Casimir bounds for a Heisenberg magnet in a field on an infinite decorated chain of four sites per cell

Site i has spin sᵢ and spin vector Sᵢ (ħ = 1). H is the sum of h over all shifts of the site numbers by multiples of 4. Enclose the ground-state energy per cell, e₀, for
  h = S₁·S₃ + S₁·S₆ + 2S₂·S₄ + S₂·S₇ + S₃·S₄ + S₃·S₇ − 3(S₁ᶻ + S₂ᶻ + S₃ᶻ + S₄ᶻ), with all spins 1/2

Bounds are rounded outwards (lower ones down, upper ones up). Percentages come from the rounded numbers as printed.

Giving each term its own lowest eigenvalue, e₀ ≥ −45/4. Larger blocks can do better, and the addition of angular momenta solves some of them. Translates of a term count as the same term.

If the spins of two groups of sites add up to p ≥ q, the scalar product of their spin vectors is at least −q(p + 1). Two groups of sites whose spins add up to p and q have, at total spin S, a scalar product of at least [S(S+1) − p(p+1) − q(q+1)]/2. When a block's field μ equals one of its allowed values of S, S(S+1)/2 − μS is least there. Allowing single bonds to take shares of the field, write h as the sum of the left sides in
  −S₁ᶻ ≥ −1/2
  S₁·S₃ − (S₁ + S₃)ᶻ ≥ (2 − 2·(3/4))/2 − 1 = −3/4
  S₁·S₆ − (S₁ + S₆)ᶻ ≥ −3/4
  2[S₂·S₄ − (S₂ + S₄)ᶻ] ≥ 2[(2 − 2·(3/4))/2 − 1] = −3/2
  S₂·S₇ ≥ −(1/2)·(3/2) = −3/4
  (1/2)S₇·S₃ ≥ −(1/2)·(1/2)·(3/2) = −3/8
  (1/2)[S₇·S₃ − (S₃ + S₇)ᶻ] ≥ (1/2)[(2 − 2·(3/4))/2 − 1] = −3/8
  S₃·S₄ − (S₃ + S₄)ᶻ ≥ −3/4
The shared terms add up: −1 − 1 − 1 = −3 for S₁ᶻ; −1 − (1/2)·2 − 1 = −3 for S₃ᶻ; −1 − 2 = −3 for S₂ᶻ; −2 − 1 = −3 for S₄ᶻ; 1/2 + 1/2 = 1 for S₃·S₇. So e₀ ≥ −23/4 = −5.75.

Allowing stars (a site with some of its neighbours), write h as the sum of the left sides in
  (1/8)(−S₁ᶻ) ≥ −1/16
  (1/4)[S₁·S₃ − (S₁ + S₃)ᶻ] ≥ (1/4)[(2 − 2·(3/4))/2 − 1] = −3/16
  (3/2)[S₂·S₄ − (S₂ + S₄)ᶻ] ≥ (3/2)[(2 − 2·(3/4))/2 − 1] = −9/8
  (1/4)[S₃·S₄ − (S₃ + S₄)ᶻ] ≥ −3/16
  (5/12)[S₆·(S₁ + S₈) − (3/2)(S₁ + S₆ + S₈)ᶻ] ≥ (5/12)[(15/4 − 3/4 − 2)/2 − 9/4] = −35/48
  (7/12)[S₆·(S₁ + S₁₁) − (3/2)(S₁ + S₆ + S₁₁)ᶻ] ≥ (7/12)[(15/4 − 3/4 − 2)/2 − 9/4] = −49/48
  (1/12)S₂·(S₄ + S₇) ≥ −(1/12)·(1/2)·2 = −1/12
  (1/3)[S₇·(S₃ + S₅) − (3/2)(S₃ + S₅ + S₇)ᶻ] ≥ (1/3)[(15/4 − 3/4 − 2)/2 − 9/4] = −7/12
  (5/12)[S₃·(S₁ + S₄) − (3/2)(S₁ + S₃ + S₄)ᶻ] ≥ −35/48
  (1/3)S₇·(S₂ + S₃ + S₈ + S₁₁) ≥ −(1/3)·(1/2)·3 = −1/2
Here −1/8 − 1/4 − (5/12)·(3/2) − (7/12)·(3/2) − (1/3)·(3/2) − (5/12)·(3/2) = −3 for S₁ᶻ; 1/4 + 1/3 + 5/12 = 1 for S₁·S₃; −1/4 − 1/4 − (7/12)·(3/2) − (1/3)·3 − (5/12)·(3/2) = −3 for S₃ᶻ; 3/2 + 5/12 + 1/12 = 2 for S₂·S₄; −3/2 − (5/12)·(3/2) − (7/12)·(3/2) = −3 for S₂ᶻ; −3/2 − 1/4 − (5/12)·(3/2) − (5/12)·(3/2) = −3 for S₄ᶻ; 1/4 + 5/12 + 1/3 = 1 for S₃·S₄; 5/12 + 7/12 = 1 for S₁·S₆; 7/12 + 1/12 + 1/3 = 1 for S₂·S₇; 1/3 + (1/3)·2 = 1 for S₃·S₇. So e₀ ≥ −125/24 ≥ −5.2084.

Allowing bipartite blocks (two groups with every bond between them), write h as the sum of the left sides in
  (1/24)(−S₁ᶻ) ≥ −1/48
  (1/12)[S₁·S₃ − (S₁ + S₃)ᶻ] ≥ (1/12)[(2 − 2·(3/4))/2 − 1] = −1/16
  (5/12)[S₂·S₄ − (S₂ + S₄)ᶻ] ≥ (5/12)[(2 − 2·(3/4))/2 − 1] = −5/16
  S₆·(S₁ + S₈) − (3/2)(S₁ + S₆ + S₈)ᶻ ≥ (15/4 − 3/4 − 2)/2 − 9/4 = −7/4
  (1/3)[S₇·(S₂ + S₅) − (3/2)(S₂ + S₅ + S₇)ᶻ] ≥ −7/12
  (1/4)[S₇·(S₃ + S₅) − (3/2)(S₃ + S₅ + S₇)ᶻ] ≥ (1/4)[(15/4 − 3/4 − 2)/2 − 9/4] = −7/16
  (1/3)[S₃·(S₁ + S₄) − (3/2)(S₁ + S₃ + S₄)ᶻ] ≥ −7/12
  (1/12)S₇·(S₂ + S₃ + S₈ + S₁₁) ≥ −(1/12)·(1/2)·3 = −1/8
  (7/12)[(S₂ + S₃)·(S₄ + S₇) − (S₂ + S₃ + S₄ + S₇)ᶻ] ≥ (7/12)[(2 − 2·2)/2 − 1] = −7/6
Here −1/24 − 1/12 − 1·(3/2) − (1/3)·(3/2) − (1/4)·(3/2) − (1/3)·(3/2) = −3 for S₁ᶻ; 1/12 + 1/3 + 1/4 + 1/3 = 1 for S₁·S₃; −1/12 − (1/3)·(3/2) − (1/4)·3 − (1/3)·(3/2) − (7/12)·2 = −3 for S₃ᶻ; 5/12 + 1 + 7/12 = 2 for S₂·S₄; −5/12 − 1·(3/2) − (1/3)·(3/2) − 7/12 = −3 for S₂ᶻ, S₄ᶻ; 1/3 + 1/12 + 7/12 = 1 for S₂·S₇, S₃·S₄; 1/4 + (1/12)·2 + 7/12 = 1 for S₃·S₇. So e₀ ≥ −121/24 ≥ −5.0417.

For an upper bound, take the state, repeated every eight sites, with
  S₆ + S₉ + S₁₅ (spin 3/2) and S₁₁ coupled to spin 1 up, with scalar product −5/4 and ⟨S₆ᶻ⟩ = ⟨S₉ᶻ⟩ = ⟨S₁₅ᶻ⟩ = 5/12, ⟨S₁₁ᶻ⟩ = −1/4
  S₂ᶻ = S₄ᶻ = S₅ᶻ = S₈ᶻ = 1/2
In a group of sites at its largest spin p, Sᵢ acts as sᵢ/p times the group's spin, and an inner bond gives sᵢsⱼ. The moments follow from a rule: if spins p and q are coupled to total spin S with Sᶻ = S, the first has the mean z component [S(S+1) + p(p+1) − q(q+1)]/(2S + 2). A bond between separate factors of the state gives ⟨Sᵢᶻ⟩⟨Sⱼᶻ⟩. Two cells give e₀ ≤ [−5/12 + (5/12)·(5/12) + 2·(1/2)·(1/2) + (1/2)·(5/12) + (−1/4)·(1/2) − 5/12 + (1/2)·(5/12) + (1/2)·(1/2) + 2·(5/12)·(1/2) − 5/12 + (5/12)·(1/2) + (5/12)·(−1/4) − 3·3]/2 = −613/144 ≤ −4.2569.

Hence −5.0417 ≤ e₀ ≤ −4.2569, a gap of 18% of the trial energy's depth below the spectrum's mean (at 0). A ring of 12 sites gives −4.494 (uncertified).